Delsarte–Yudin and Cohn–Woo three-point bounds for 15 axes on ℝP² with the inverse-cube repulsion 1/r³

N = 15 undirected axes in ℝ³ act as classical particles. Two at an angle θ have the distance r = sin θ. The energy E sums 1/r³ over all 105 pairs, and E₀ is its minimum.

Bounds are rounded outwards (lower ones down, upper ones up). The percentages that pairs and triples leave or close come from the printed bounds, and shares of the slack are rounded so that they add up.

With t = cos²θ, a pair has f(t) = 1/(1 − t)^(3/2). The zonal polynomials of ℝP² are P₁ = (3t − 1)/2, P₂ = (35t² − 30t + 3)/8, P₃ = (231t³ − 315t² + 105t − 5)/16, P₄ = (6435t⁴ − 12012t³ + 6930t² − 1260t + 35)/128, … By the addition theorem, each structure factor S_k = 1 + (2/15) Σ_pairs P_k(t) is a sum of squares. For h = Σ c_k P_k,
E = 112.5 c₀ − 7.5 h(1) + Σ_pairs (f − h) + 7.5 Σ_(k≥1) c_k S_k,
so E₀ ≥ 112.5 c₀ − 7.5 h(1) if h ≤ f and c₁, c₂, … ≥ 0.

Where should h touch f? The uniform moments are ⟨t^j⟩ = 1/3, 1/5, 1/7, 1/9, … If S₁ to S_m vanished, a particle's 14 partners would have Σ t^j = 15⟨t^j⟩ − 1 = 4, 2, 8/7, 2/3, … up to j = m. Rule m, the Gauss or Radau quadrature for these sums, puts w partners at each root t of a polynomial. As f's derivatives are nonnegative, its Hermite interpolant there is an h ≤ f. Each has c_k ≥ 0, and proves E₀ ≥ 7.5 Σ w f. The last column is the rule's own 1 + Σ w P_(m+1)(t), which no real configuration can make negative. All entries are calculated from the unrounded t and w.
m | polynomial | t (w) | f(t) | lower bound | S_(m+1)
1 | 7t − 2 | 2/7 (14) | 1.657 | 173.9 | −3.8
2 | t(2t − 1) | 0 (6), 1/2 (8) | 1.000, 2.828 | 214.7 | −2.1
3 | 21t² − 14t + 1 | 0.081 (8.32), 0.585 (5.68) | 1.136, 3.745 | 230.33 | 0
The rule for m = 4 is the same. Rule 3 has S₅ = 4.8, S₆ = −0.85, S₇ = 0.40, S₈ = 0.77, S₉ = 1.3. Imposing S_k ≥ 0 up to k = 16 gives 231.07.

For an explicit h of degree 3, round the nodes to 0.1, 0.1, 0.6, 0.6 (doubled where h is tangent). Calculated unrounded and shown to 4 decimals, f's divided differences are
order 0: 1.1712, 1.1712, 3.9528, 3.9528
order 1: 1.952, 5.5633, 14.8232
order 2: 7.2225, 18.5198
order 3: 22.5947
h = 1.1712 + 1.952(t − 0.1) + 7.2225(t − 0.1)² + 22.5947(t − 0.1)²(t − 0.6)
= 0.9127 + 3.4448t − 10.8532t² + 22.5947t³
= 3.1181 + 6.8541 P₁ + 4.5618 P₂ + 1.565 P₃.
Here f − h = (t − 0.1)²(t − 0.6)² f⁽⁴⁾(ξ)/24 ≥ 0, h(1) = 16.099 and E₀ ≥ 230.0.

Could real particles follow rule 3? Call its shells A, B. The polynomials ℓ_a = Σ ℓ_ak P_k that are 1 on shell a and 0 on the others are 0.5 − 1.3229 P₁, 0.5 + 1.3229 P₁. Sums of their products would be uniform averages, so a pair in shell c, at t, would carry 15 Σ ℓ_ak ℓ_bk P_k(t)/n_k − ℓ_a(1)δ_bc − ℓ_b(1)δ_ac triangles with the other sides a and b, where n_k = 1, 5 counts harmonics. The table uses the unrounded t and ℓ.
ab on c | Gram determinant (best signs) | count
AA on A | 0.802 | 3.411
AB on A | 0.376 | 3.911
BB on A | 0.082 | 1.766
AA on B | 0.376 | 5.734
AB on B | 0.082 | 2.589
BB on B | 0.14 | 2.089
The counts aren't all integers.

For three distinct particles x, y, z let u = x·y, v = x·z, p = y·z − uv and q = (1 − u²)(1 − v²). The zonal polynomials of the azimuths about x become Q₀ = 1, Q₁ = p, Q₂ = 2p² − q, Q₃ = 4p³ − 3pq, Q₄ = 8p⁴ − 8p²q + q², Q₅ = 16p⁵ − 20p³q + 5pq², … Averaged over triples, for i, j of the parity of k, M_k[i, j] = 13⟨u^i v^j Q_k⟩ + ⟨u^(i+j) (1 − u²)^k⟩ is positive semidefinite, by the same addition theorem, and the Gram determinant requires q ≥ p². A semidefinite program adds this up to total degree D, and interval arithmetic verifies its bound.
D | moments | nearest shells t (w) with w > 0.06, uncertified | lower bound | seconds
12 | 33 | 0.05 (4.9), 0.14 (3.6), 0.59 (5.5) | no gain | 0.6
16 | 63 | 0 (0.3), 0.06 (5.4), 0.15 (2.9), 0.56 (0.2), 0.59 (5.2) | 231.12 | 0.8
20 | 107 | 1×10⁻⁵ (0.3), 0.05 (4.7), 0.15 (3.5), 0.38 (0.3), 0.6 (5.2) | 231.89 | 7.7
24 | 168 | …, 0.05 (3.3), 0.12 (3.9), 0.29 (0.8), 0.5 (0.4), 0.6 (4.9) | 232.312 | 32

The best of 1000 numerical descents has, numerically, the point group D3d, 4 kinds of site (6 + 3 + 3 + 3) and the Delaunay coordinations 5 (×6), 6 (×9), with t from 0.003 to 0.636. Its verified energy gives 232.312 ≤ E₀ ≤ 233.175. Pairs alone leave 0.90% of the upper bound. Triples close 0% of that at D = 12, 2.4% at D = 16, 39.0% at D = 20 and 59.0% at D = 24, leaving 0.37%.

At D = 20 the gain over pairs (uncertified) falls to 92% without M₀, 51% without M₁, 53% without M₂, 55% without M₃, 67% without M₄ and 65% without M₅. It stays above 95% without q ≥ p². These tests don't cover the other constraints. At D = 24, S₁ to S₇ are 0.00091, 0.0017, 0.018, 0.34, 3.6, 0.36, 0.055 in the relaxed optimum and 1.6×10⁻⁵, 0.0079, 0.040, 0.31, 3.7, 0.20, 0.10 in the trial. On the trial, the certificate's slack comes from M₅ (25%), penalized triangles (16%), M₁ (13%), M₄ (12%), M₀ (10%), M₂ (7%), M₆ (7%) and smaller terms (10%). No pair's slack can exceed the gap, so interval bounds on it show that a ground state has every r ≥ 0.36.